Ground state of a quantum graph with one independent loop and five Dirichlet ends

The wires are AB, AC, AD, CE, DE, DF, FG, GH, GI, HJ, IL, JK, JM, CO, EO, FO, HO, IO of length 1. On each, the Hamiltonian is −d²/dx². At an end marked O, ψ = 0. At the vertices A to M, ψ is continuous and its outgoing slopes add up to zero. Bound the lowest level λ₁.

Bounds are rounded outwards (lower ones down, upper ones up), and the tabulated energies are rounded up. Gaps come from the printed bounds.

The total length is 18, and cutting AB, HJ, IL, JK or JM would isolate a part from O, so rearrangement onto an interval with one free end gives λ₁ ≥ π²/1296 ≥ 0.00761.

The torsion function w solves −w″ = 1. Its vertex values, named after the vertices, obey Σ(own − neighbour's)/ℓ = Σℓ/2, summed over a vertex's wires, of lengths ℓ:

6A − 2B − 2C − 2D = 3
−2A + 2B = 1
−2A + 6C − 2E = 3
−2A + 6D − 2E − 2F = 3
−2C − 2D + 6E = 3
−2D + 6F − 2G = 3
−2F + 6G − 2H − 2I = 3
−2G + 6H − 2J = 3
−2G + 6I − 2L = 3
−2H + 6J − 2K − 2M = 3
−2J + 2K = 1
−2I + 2L = 1
−2J + 2M = 1

So (A, B, C, D, E, F, G, H, I, J, K, L, M) = (1654, 1842, 1086, 1470, 1040, 1152, 1422, 1463, 1087, 2403, 2591, 1275, 2591)/376.

wire | ℓ | w, with x from the first end | maximum | ∫w | ∫w²
AB | 1 | 827/188 + x − x²/2 | 4.899 at B | 4.7323 | 22.417
AC | 1 | 827/188 − 95x/94 − x²/2 | 4.399 at A | 3.7270 | 14.082
AD | 1 | 827/188 + x/94 − x²/2 | 4.399 at x = 1/94 | 4.2376 | 17.979
CE | 1 | 543/188 + 71x/188 − x²/2 | 2.960 at x = 71/188 | 2.9105 | 8.473
DE | 1 | 735/188 − 121x/188 − x²/2 | 3.910 at D | 3.4211 | 11.814
DF | 1 | 735/188 − 65x/188 − x²/2 | 3.910 at D | 3.5700 | 12.806
FG | 1 | 144/47 + 229x/188 − x²/2 | 3.782 at G | 3.5062 | 12.338
GH | 1 | 711/188 + 229x/376 − x²/2 | 3.967 at x = 229/376 | 3.9198 | 15.367
GI | 1 | 711/188 − 147x/376 − x²/2 | 3.782 at G | 3.4198 | 11.762
HJ | 1 | 1463/376 + 3x − x²/2 | 6.391 at J | 5.2243 | 27.815
IL | 1 | 1087/376 + x − x²/2 | 3.391 at L | 3.2243 | 10.418
JK | 1 | 2403/376 + x − x²/2 | 6.891 at K | 6.7243 | 45.238
JM | 1 | 2403/376 + x − x²/2 | 6.891 at M | 6.7243 | 45.238
CO | 1 | 543/188 − 449x/188 − x²/2 | 2.888 at C | 1.5275 | 3.030
EO | 1 | 130/47 − 213x/94 − x²/2 | 130/47 at E | 1.4663 | 2.789
FO | 1 | 144/47 − 241x/94 − x²/2 | 144/47 at F | 1.6152 | 3.393
HO | 1 | 1463/376 − 1275x/376 − x²/2 | 3.891 at H | 2.0288 | 5.379
IO | 1 | 1087/376 − 899x/376 − x²/2 | 2.891 at I | 1.5288 | 3.035

For a positive function, the least value of −w″/w is a lower bound (Barta), so λ₁ ≥ 1/max w ≥ 0.1451. As a trial state, w gives λ₁ ≤ ∫w/∫w² ≈ 63.508/273.37, at most 0.2324.

Grounding one more vertex (ψ = 0 there) gives a lowest level of at most λ₂. The new torsion function peaks at 6.669 for A, 6.770 for B, 6.755 for C, 13/2 for D, 269/40 for E, 49/8 for F, 5 for G, 60/13 for H, 6.200 for I, 33/7 for J, 4.775 for K, 6.570 for L and 4.775 for M. With H grounded it has A = 107/26, B = 60/13, C = 71/26, D = 7/2, E = 67/26, F = 30/13, G = 25/13, I = 51/26, J = 5/2, K = 3, L = 32/13, M = 3 and peaks at B, so Barta gives λ₂ ≥ 0.216.

With more digits, the energy of w is 63.5080/273.374 ≈ 0.232312, and its variance is 18/273.374 − 0.232312² ≈ 0.011875. Temple's inequality needs λ₂ above that energy, so 0.216 is of no use with w. Each further step solves −v″ = w and replaces w by v. The table gives its energy and variance, and Temple's bound both with λ₂ ≥ 0.216 and with λ₂ ≥ 0.317, which an exact count of levels proves.

step | upper | variance | lower, with 0.216 | with 0.317 | smaller gap/upper | time so far
1 | 0.2324 | 0.011875 | no bound | 0.0920 | 60% | <1 ms
2 | 0.2123 | 0.00154 | no bound | 0.1975 | 7.0% | 3 ms
3 | 0.20483 | 0.0005945 | 0.1516 | 0.1995 | 2.6% | 5 ms
4 | 0.2018 | 0.000238 | 0.1850 | 0.1997 | 1.0% | 7 ms

With the bound on λ₂ at 1.57 times the last energy, this converges slowly. On a wire of length ℓ, a solution of energy k² is fixed by its end values, which allows an exact count. The number of levels below k² is Σ⌊kℓ/π⌋ plus the number of negative Gaussian pivots of the vertex matrix with diagonal Σ cot kℓ and off-diagonals −1/sin kℓ.

Here every kℓ is below π, so only the pivots count.

k | pivots, A to M | count
0.4469 | 6.26, 1.23, 4.81, 4.37, 3.07, 4.21, 4.99, 5.19, 4.96, 5.18, 1.05, 0.989, 0.00024 | 0
0.447 | 6.26, 1.23, 4.81, 4.37, 3.07, 4.21, 4.99, 5.19, 4.96, 5.18, 1.05, 0.989, −0.00033 | 1

The count alone gives 0.199719 ≤ λ₁ ≤ 0.199809.